A ground-state bootstrap for a spin-½ chain with XXZ, ZXX, X and Z terms

Each site n ∈ ℤ has a spin ½, with Pauli matrices Xₙ, Yₙ, Zₙ, and

H = Σₙ [−XₙXₙ₊₁Zₙ₊₂ − ZₙXₙ₊₁Xₙ₊₂ + Xₙ − 1.5 Zₙ].

Without a trial state, bound ⟨ZₙZₙ₊₂⟩ and the energy per site, e, in every translation-invariant ground state.

Bounds are rounded outwards (lower ones down, upper ones up). Widths and percentages come from the printed bounds.

A ground state is stationary and no local operator A can lower its energy, so ⟨[H, A]⟩ = 0 and ⟨A†[H, A]⟩ ≥ 0. Here

[H, Xₙ] = 2i(−1.5Yₙ − Xₙ₋₂Xₙ₋₁Yₙ − YₙXₙ₊₁Xₙ₊₂),
[H, Yₙ] = 2i(1.5Xₙ + Zₙ + Xₙ₋₂Xₙ₋₁Xₙ − Zₙ₋₂Xₙ₋₁Zₙ − Xₙ₋₁ZₙZₙ₊₁ − Zₙ₋₁ZₙXₙ₊₁ + XₙXₙ₊₁Xₙ₊₂ − ZₙXₙ₊₁Zₙ₊₂),
[H, Zₙ] = 2i(−Yₙ + Zₙ₋₂Xₙ₋₁Yₙ + Xₙ₋₁YₙZₙ₊₁ + Zₙ₋₁YₙXₙ₊₁ + YₙXₙ₊₁Zₙ₊₂).

A semidefinite program over locally translation-invariant density matrices on four spins gives only ⟨ZₙZₙ₊₂⟩ ≥ −1. Each line adds one equation, or the real part of one inequality, rescaled and with its strings translated to the origin. It was picked for its gain and brevity, from up to 12 violated ones tried at that step. Its value at the previous optimum and the program's new bound follow.
- A = 2X₁ + iY₁: ⟨2X₁ − 15Z₁ + 16X₁X₂ − 14X₁X₂Z₃ − 14Z₁X₂X₃⟩ ≤ −12 (was 0.00), and now ⟨ZₙZₙ₊₂⟩ ≥ −0.870.
- A = X₁Y₂: ⟨3X₁X₂ + 2X₁Z₂ − 3Y₁Y₂ − 2Z₁Z₂ + 2X₁X₃ − 2Z₁Z₃ + 2X₁X₂X₃X₄ − 2X₁X₂Y₃Y₄ − 2X₁Z₂X₃Z₄⟩ = 0 (was 6.40), and now ⟨ZₙZₙ₊₂⟩ ≥ −0.708.
- A = 2X₁X₂ − Y₁Y₂ + 2Z₁Z₂: ⟨18X₁ − 27Z₁ − 18X₁X₂Z₃ + 16X₁Z₂X₃ − 18Z₁X₂X₃ − 4X₁X₂Z₄ − 4Z₁X₂X₄ − 4X₁X₃Z₄ − 4Z₁X₃X₄⟩ ≤ 0 (was 5.70), and now ⟨ZₙZₙ₊₂⟩ ≥ −0.693.
- A = Y₁Z₂: ⟨X₁Z₂ − 2Y₁Y₂ + 2Z₁Z₂ + 2X₁X₂X₃Z₄ + 2Y₁Y₂X₃Z₄ − 2Z₁X₂Z₃Z₄⟩ = 0 (was −0.46), and now ⟨ZₙZₙ₊₂⟩ ≥ −0.687.

Starting afresh from ⟨ZₙZₙ₊₂⟩ ≤ 1:
- A = X₁X₂ + 2iX₁Y₂: ⟨4X₁ − 15Z₁ + 8X₁X₂ + 6Z₁Z₂ − 18X₁X₂Z₃ − 10Z₁X₂X₃ + 4X₁X₂Z₃Z₄⟩ ≤ −6 (was 0.00), and still ⟨ZₙZₙ₊₂⟩ ≤ 1.
- A = Y₁: ⟨3X₁ + 2Z₁ + 4X₁X₂X₃ − 2X₁Z₂Z₃ − 4Z₁X₂Z₃ − 2Z₁Z₂X₃⟩ = 0 (was 0.93), and still ⟨ZₙZₙ₊₂⟩ ≤ 1.
- A = X₁ + X₁Z₂ + iY₁Z₂: ⟨6X₁ − 3Z₁ + 4X₁X₂ − 4Z₁X₂ − 6Z₁Z₂ − 14X₁X₂Z₃ − 6Z₁X₂X₃ + 4X₁X₂Z₄ − 4X₁X₂Z₃Z₄ + 4Z₁X₂X₃Z₄⟩ ≤ −6 (was 5.98), and now ⟨ZₙZₙ₊₂⟩ ≤ 0.974.
- A = Y₁Z₂: ⟨X₁Z₂ − 2Y₁Y₂ + 2Z₁Z₂ + 2X₁X₂X₃Z₄ + 2Y₁Y₂X₃Z₄ − 2Z₁X₂Z₃Z₄⟩ = 0 (was 0.85), and now ⟨ZₙZₙ₊₂⟩ ≤ 0.912.

Starting afresh from e ≤ 2.630:
- A = X₁Y₂ + 2iY₁Y₂: ⟨9X₁ − 15Z₁ + 4X₁X₂ − 4Z₁X₂ + 6Z₁Z₂ − 12X₁X₂Z₃ − 10Z₁X₂X₃ + 4Z₁X₂X₃Z₄ + 4Z₁Z₂X₃X₄⟩ ≤ −6 (was 35.64), and now e ≤ 0.274.
- A = X₂ + 2iY₂ + 2iZ₁Y₂: ⟨24X₁ − 15Z₁ + 16Z₁X₂ − 24Z₁Z₂ − 34X₁X₂Z₃ − 50Z₁X₂X₃ + 8Z₁X₃X₄ − 16Z₁X₂X₃Z₄ − 16Z₁Z₂X₃X₄⟩ ≤ −12 (was 40.63), and now e ≤ −0.004.
- A = X₁Z₂ − 2Y₁Y₂ + Z₁Z₂: ⟨53X₁ − 37Z₁ − 26X₁X₂Z₃ + 2X₁Z₂Z₃ − 22Z₁X₂X₃ − 2Z₁Z₂X₃ + 8X₁X₂X₄ − 8Z₁X₂X₄ − 8X₁X₃Z₄ + 8Z₁X₃Z₄⟩ ≤ 0 (was 10.23), and now e ≤ −0.039.

The state may be averaged over complex conjugation and over the Pauli strings that commute with H, which settles many equations. With the remaining ones that fit the window (for single strings A within it), and the inequalities of all A on k adjacent spins, the bounds are as follows. Widths are those of e, relative to the estimate |e| ≈ 2.56067 from the trial state below.

spins | k | equations | ⟨ZₙZₙ₊₂⟩ | e | width / |e| | time
3 | 1 | 1 | −0.901 to 0.991 | −2.739 to 0.101 | 111% | 0.06 s
4 | 2 | 5 | −0.230 to 0.480 | −2.630 to −0.624 | 78% | 0.2 s
5 | 3 | 22 | 0.292 to 0.370 | −2.56865 to −2.466 | 4.0% | 3 s
6 | 3 | 94 | 0.333 to 0.362 | −2.563 to −2.523 | 1.6% | 38 s

A matrix-product state of bond dimension 32 has ⟨ZₙZₙ₊₂⟩ = 0.3518 and proves e ≤ −2.56067. On five spins:

conditions | ⟨ZₙZₙ₊₂⟩
equations only | −0.866 to 0.881
equations, k = 1 | −0.483 to 0.527
equations, k = 2 | 0.165 to 0.400
equations, k = 3 | 0.292 to 0.370
e ≤ −2.56067 only | 0.255 to 0.408
equations, k = 3, e ≤ −2.56067 | 0.326 to 0.357

The interval from commutators, of width 0.078, is 2.0 times narrower than the one from the trial energy, of width 0.153. On five spins positivity alone gives e ≥ −2.56877, and commutators raise that to −2.56865, closing about 1% of its gap to −2.56067. Without a trial state, the best bounds are 0.333 ≤ ⟨ZₙZₙ₊₂⟩ ≤ 0.362 and −2.563 ≤ e ≤ −2.523. They come from the first table's row for six spins. The programs' certificates are not printed.